The 3pσ level of NaF¹⁹⁺ at R = 2 bohr

An electron in ℝ³ has H = −½Δ − 11/r_A − 9/r_B in atomic units, with A and B fixed 2 apart. In ξ = (r_A+r_B)/2 and η = (r_B−r_A)/2, 3pσ has axial angular momentum m = 0, one node in ξ and one node in η. We enclose the 3pσ eigenvalue E.

Bounds are rounded outwards (lower ones down, upper ones up). Gaps and percentages come from the printed numbers, unless stated otherwise.

At R = 0 the level is the 3p state of charge 20, at −200/9. 2sσ and 3pσ never cross, so at large R they end at −121/8 (n = 2 on A) and −81/8 (n = 2 on B), 3pσ with parabolic numbers n₁ = 1, n₂ = 0. The multipole series −81/8 − 11/R + 11/(3R²) − 22/(27R³) estimates −14.810, without proof.

With E = −(1/2)p², 2r_Ar_B(H−E) splits into
X = −∂(ξ²−1)∂ + p²(ξ²−1) − 40ξ on ξ > 1 and Y = −∂(1−η²)∂ + p²(1−η²) − 4η on |η| < 1.
Let α be X's second eigenvalue, and β Y's second. Both grow with p, and they cancel at the p of 3pσ. So any p and λ with α ≥ λ ≥ −β prove E ≥ −(1/2)p², and the reverse inequalities prove the reverse.

For a lower bound take p = 5.47 and λ = −13.3, and put ν = 40/2p = 2000/547 and x = 10.94(ξ−1). Expand in Laguerre functions, f = e^(−x/2) Σ cₖLₖ(x). X is the diagonal 21.88(k+1/2) − ν(ν−1) − 40, plus D†D with D = x d/dx + x/2 − 1453/547. D†D is a sum of squares that link neighbouring k. Dropping the squares that reach k ≥ 3 can only lower X + 13.3. It leaves a diagonal tail ≥ 40.1 and this form, exact in the proof and rounded here:
−25.47c₀² − 3.592c₁² + 18.29c₂² + (2.656c₀ + c₁)² + (1.656c₁ + 2c₂)².
Gaussian elimination, here and below on the exact form, gives the pivots −18.4 (c₀), 0.534 (c₁), 1.75 (c₂). Each negative one counts an eigenvalue under λ, and with one negative pivot, α ≥ −13.3.

On series Σ (2l+1)uₗPₗ(η) of Legendre polynomials, Y − 13.3 has the form Σ [(2l+1)(l²+l−17.3)uₗ² + 4(l+1)(uₗ−uₗ₊₁)² + 29.9209(l+1)(l+2)(uₗ−uₗ₊₂)²/(2l+3)]. Dropping the squares that reach l ≥ 7 leaves a tail ≥ 38.7 and this symmetric 7×7 band matrix:
l | diagonal | to l+1 | to l+2 | pivot
0 | 6.647 | −4 | −19.95 | 6.65
1 | 2.005 | −8 | −35.91 | −0.402
2 | 34.74 | −12 | −51.29 | 970
3 | 93.30 | −16 | −66.49 | 54.3
4 | 193.2 | −20 | −81.60 | 79.0
5 | 250.2 | −24 | – | 97.1
6 | 426.7 | – | – | 313
With one negative pivot, β ≥ 13.3 and E ≥ −(1/2)(5.47)² ≥ −14.97.

For an upper bound keep every square, but set the coefficients with k ≥ 3 or l ≥ 7 to zero, which can only raise α and β. At p = 5.43, λ = −13.5 and ν = 2000/543, X + 13.5 gives
−25.52c₀² − 3.803c₁² + 17.92c₂² + (2.683c₀ + c₁)² + (1.683c₁ + 2c₂)² + (0.6832c₂)²,
with pivots −18.3 (c₀), 0.423 (c₁), −4.40 (c₂), so α < −13.5. Y − 13.5 gives Σ [(2l+1)(l²+l−17.5)uₗ² + 4(l+1)(uₗ−uₗ₊₁)² + 29.4849(l+1)(l+2)(uₗ−uₗ₊₂)²/(2l+3)]:
l | diagonal | to l+1 | to l+2 | pivot
0 | 6.157 | −4 | −19.66 | 6.16
1 | 0.8819 | −8 | −35.38 | −1.72
2 | 32.70 | −12 | −50.55 | 221
3 | 90.40 | −16 | −65.52 | 37.1
4 | 189.5 | −20 | −80.41 | 9.57
5 | 342.3 | −24 | – | −1267
6 | 561.0 | – | – | 644
With 2 negative pivots, β < 13.5 and E < −14.74.

Keeping N Laguerre and L Legendre terms, and tuning p, gives these bounds on E. The spreads are the distances between the two bounds on α, and on β, at the true p.
N | L | α spread | β spread | lower | upper | gap/(−E) | time
0 | 0 | – | – | −29.6 | none | – | 4 ms
3 | 3 | 0.01 | 11 | −21.0 | −13.7 | 49% | 7 ms
3 | 5 | 0.01 | 2 | −15.8 | −14.7 | 7.4% | 7 ms
3 | 7 | 0.01 | 0.06 | −14.883 | −14.847 | 0.24% | 8 ms
4 | 9 | 4×10⁻⁶ | 0.0006 | −14.85052 | −14.85018 | 0.0023% | 6 ms
4 | 11 | 4×10⁻⁶ | 3×10⁻⁶ | −14.8502009 | −14.8501971 | 2.6×10⁻⁵% | 7 ms
5 | 13 | 2×10⁻⁸ | 8×10⁻⁹ | −14.850197625 | −14.850197610 | 1.0×10⁻⁷% | 7 ms
The first row, with no squares, solves 6p + 20/p − 400/p² = 42. With long cuts but one whole group of squares omitted, the bound is −23.5 without p²(1−η²) (58% too low), −19.4 without 4(1−η) (31% too low) and −16.6 without D†D (12% too low). The estimate −14.810 was 0.27% too high.

Uncertified, the eigenfunctions of X and Y for 3pσ have ⟨ξ⟩ = 1.303, ⟨ξ²⟩ = 1.755, ⟨η⟩ = −0.891 and ⟨η²⟩ = 0.806. So ⟨1/r_A⟩ = (1.303 − 0.891)/(1.755 − 0.806) = 0.434, ⟨1/r_B⟩ = (1.303 + 0.891)/(1.755 − 0.806) = 2.31. Their unrounded values give ⟨−½Δ⟩ = 10.7 and, by the virial theorem, dE/dR = 2.1.

Changing the number of η nodes from 1, cuts that reach a gap of 0.01% before rounding give:
level | ξ, η nodes | p | N | L | E
2sσ | 1, 0 | 6.2 | 3 | 10 | [−19.081, −19.079]
3pσ | 1, 1 | 5.4 | 4 | 9 | [−14.851, −14.850]
4dσ | 1, 2 | 4.7 | 4 | 10 | [−11.201, −11.200]
5fσ | 1, 3 | 4.4 | 4 | 10 | [−9.6864, −9.6861]
6gσ | 1, 4 | 3.9 | 5 | 10 | [−7.5968, −7.5965]